Free energy of the Ising ferromagnet on the bilayer Lieb lattice

The infinite bilayer Lieb lattice has sites A to F in each cell (x,y). The bonds are A–B, A–C, A–C(−1,0), A–E, A–E(0,−1), B–D, B–D(−1,0), B–F, B–F(0,−1), C–D, E–F and their translates, where a bare letter means cell 0. Each site has a spin + or −, and δᵢⱼ is 1 for equal spins and 0 otherwise. The Boltzmann weight has a factor 3^δᵢⱼ for each bond. Up to a shift of the energy's zero, that is H = −ΣJσᵢσⱼ with βJ = 0.549. Z sums these weights on a box of N sites with free boundaries. Bound p = lim (ln Z)/N, which is −βf per site.

Bounds are rounded outwards (lower ones down, upper ones up). Gaps and percentages come from the printed numbers.

Give the states +, − independent probabilities (1/142, 141/142) on A and B; (1/24, 23/24) on C, D, E and F. By Gibbs–Bogoliubov, p is at least any state's entropy plus its mean log weight, here 0.1294 + 1.7402 ln 3, so p ≥ 2.0412.

Order the sites by y, then x, then letter, and write the weight as a product of one factor W per site, which depends on that site and on a few earlier ones, its shield. Summing over the last site turns its W into a number R(shield), and so on backwards, so each site multiplies Z by between min R and max R. Moving a positive factor from some sites in one W to their translates in another leaves p unchanged, and can make R more even. Each site is numbered 0, and its shield 1, 2, … is the first k of its list, but always includes those before the semicolon, with which it interacts.
A: C(−1,0), E(0,−1); D(−1,0), F(0,−1), E(1,−1), F(1,−1), E(−1,0), E(2,−1), F(−1,0), F(2,−1)
B: A, D(−1,0), F(0,−1); F(1,−1), E(1,−1), F(−1,0), F(2,−1), E(−1,0), E(2,−1), F(−2,0)
C: A; E(1,−1), B, F(1,−1), E(2,−1), F(2,−1), E(3,−1), F(3,−1), E(−1,0), E(4,−1)
D: C, B; F(1,−1), E(1,−1), F(2,−1), E(2,−1), F(3,−1), E(3,−1), A, F(−1,0)
E: A; B, E(−1,0), F(−1,0), E(−2,0), C, E(1,−1), F(−2,0), D, F(1,−1)
F: E, B; F(−1,0), E(−1,0), F(−2,0), D, F(1,−1), E(−2,0), C, E(1,−1)
Shield states are listed up to reversing all spins.

With nothing moved, only the sites that interact with site 0 matter.
A: W = 3^(δ₀₁ + δ₀₂), so R(++) = 9 + 1 = 10, R(+−) = 2×3 = 6.
B: W = 3^(δ₀₁ + δ₀₂ + δ₀₃), so R(+++) = 27 + 1 = 28, R(++−) = R(+−+) = R(+−−) = 9 + 3 = 12.
C: W = 3^δ₀₁, and R = 3 + 1 = 4 always.
D: W = 3^(δ₀₁ + δ₀₂), so R(++) = 9 + 1 = 10, R(+−) = 2×3 = 6.
E: W = 3^δ₀₁, and R = 3 + 1 = 4 always.
F: W = 3^(δ₀₁ + δ₀₂), so R(++) = 9 + 1 = 10, R(+−) = 2×3 = 6.
Hence 6 × 12 × 4 × 6 × 4 × 6 ≤ e^(6p) ≤ 10 × 28 × 4 × 10 × 4 × 10, and 1.772 ≤ p ≤ 2.169.

At k = 2, move factors from 1,2 of A to 0,2 of C and 1,2 of F to 0,2 of E.
A: W = 3^(δ₀₁ + δ₀₂) · (2/3)^δ₁₂, so R(++) = 6 + 2/3 = 20/3, R(+−) = 2×3 = 6.
B: W = 3^(δ₀₁ + δ₀₂ + δ₀₃), so R(+++) = 27 + 1 = 28, R(++−) = R(+−+) = R(+−−) = 9 + 3 = 12.
C: W = 3^δ₀₁ · (3/2)^δ₀₂, so R(++) = 9/2 + 1 = 11/2, R(+−) = 3 + 3/2 = 9/2.
D: W = 3^(δ₀₁ + δ₀₂), so R(++) = 9 + 1 = 10, R(+−) = 2×3 = 6.
E: W = 3^δ₀₁ · (3/2)^δ₀₂, so R(++) = 9/2 + 1 = 11/2, R(+−) = 3 + 3/2 = 9/2.
F: W = 3^(δ₀₁ + δ₀₂) · (2/3)^δ₁₂, so R(++) = 6 + 2/3 = 20/3, R(+−) = 2×3 = 6.
Hence 6 × 12 × 9/2 × 6 × 9/2 × 6 ≤ e^(6p) ≤ 20/3 × 28 × 11/2 × 10 × 11/2 × 20/3, and 1.811 ≤ p ≤ 2.140.

At k = 3, move factors from 1,2 of A to 0,2 of C; 1,2 of B to 0,3 of A; 1,3 of C to 1,0 of B; 1,2 of D to 0,3 of C; 1,2 of E to 1,0 of B and 1,2 of F to 0,2 of E.
A: W = 3^(δ₀₁ + δ₀₂) · (2/3)^δ₁₂ · (5/4)^δ₀₃, so R(+++) = 15/2 + 2/3 = 49/6, R(++−) = 6 + 5/6 = 41/6, R(+−+) = R(+−−) = 15/4 + 3 = 27/4.
B: W = 3^(δ₀₁ + δ₀₂ + δ₀₃) · (4/5)^δ₁₂ · (6/5)^δ₀₁ · (4/3)^δ₀₁, so R(+++) = 864/25 + 4/5 = 884/25, R(++−) = 288/25 + 12/5 = 348/25, R(+−+) = 72/5 + 3 = 87/5, R(+−−) = 24/5 + 9 = 69/5.
C: W = 3^δ₀₁ · (3/2)^δ₀₂ · (5/6)^δ₁₃ · (5/3)^δ₀₃, so R(+++) = 25/4 + 5/6 = 85/12, R(++−) = 9/2 + 5/3 = 37/6, R(+−+) = 25/6 + 5/4 = 65/12, R(+−−) = 3 + 5/2 = 11/2.
D: W = 3^(δ₀₁ + δ₀₂) · (3/5)^δ₁₂, and R = 27/5 + 3/5 = 6 always.
E: W = 3^δ₀₁ · (3/4)^δ₁₂ · (5/3)^δ₀₂, so R(+++) = R(++−) = 15/4 + 3/4 = 9/2, R(+−+) = R(+−−) = 3 + 5/3 = 14/3.
F: W = 3^(δ₀₁ + δ₀₂) · (3/5)^δ₁₂, and R = 27/5 + 3/5 = 6 always.
Hence 27/4 × 69/5 × 65/12 × 6 × 9/2 × 6 ≤ e^(6p) ≤ 49/6 × 884/25 × 85/12 × 6 × 14/3 × 6, and 1.885 ≤ p ≤ 2.125.

Next, arbitrary moved factors are optimized for each side separately, the lower one by a local search, which tries breaking the symmetry only up to k = 8. The upper bound is then the Markov entropy decomposition, which replaces the entropy per site by that of a site given its shield. Gaps are relative to Δ = p − 1.7002, the gain over uniformly random states, which is 0.350 at the midpoint of the best bounds.
k | shield states | p ≥ | p ≤ | gap/Δ | time
1 | 12 | 2.046 | 2.169 | 35% | 0.2 s
2 | 14 | 2.046 | 2.133 | 25% | 0.2 s
3 | 24 | 2.047 | 2.101 | 15% | 0.3 s
4 | 48 | 2.047 | 2.074 | 7.7% | 0.4 s
6 | 192 | 2.048 | 2.062 | 4.0% | 0.6 s
8 | 768 | 2.0481 | 2.0560 | 2.3% | 4 s
10 | 3,072 | 2.0481 | 2.0524 | 1.2% | 12 s

The table's best lower bound uses factors that break the symmetry as the product state does. The symmetric ones found give only 2.003. The Bethe approximation, 2.0471, lies 0.29% of Δ below the best lower bound. At k = 6, the upper bound is 2.169 with nothing moved, no better with one-site factors, 2.063 with pairs, no better with triples and 2.062 with four-site factors, as with all factors.

The local distribution that attains the k = 10 upper bound has, uncertified, ⟨δᵢⱼ⟩ = 0.917, against 0.949 in the product state. With the weight 3^(δᵢⱼ) changed to w^(δᵢⱼ), the bounds on p are these.
w | product state ≥ | k = 6 ≥ | k = 6 ≤
3/2 | 1.064 | 1.10316 | 1.10365
2 | 1.379 | 1.4421 | 1.4518
5/2 | 1.729 | 1.749 | 1.770
3 | 2.041 | 2.048 | 2.062
4 | 2.552 | 2.5538 | 2.5586
5 | 2.955 | 2.9566 | 2.9587
8 | 3.813 | 3.81370 | 3.81409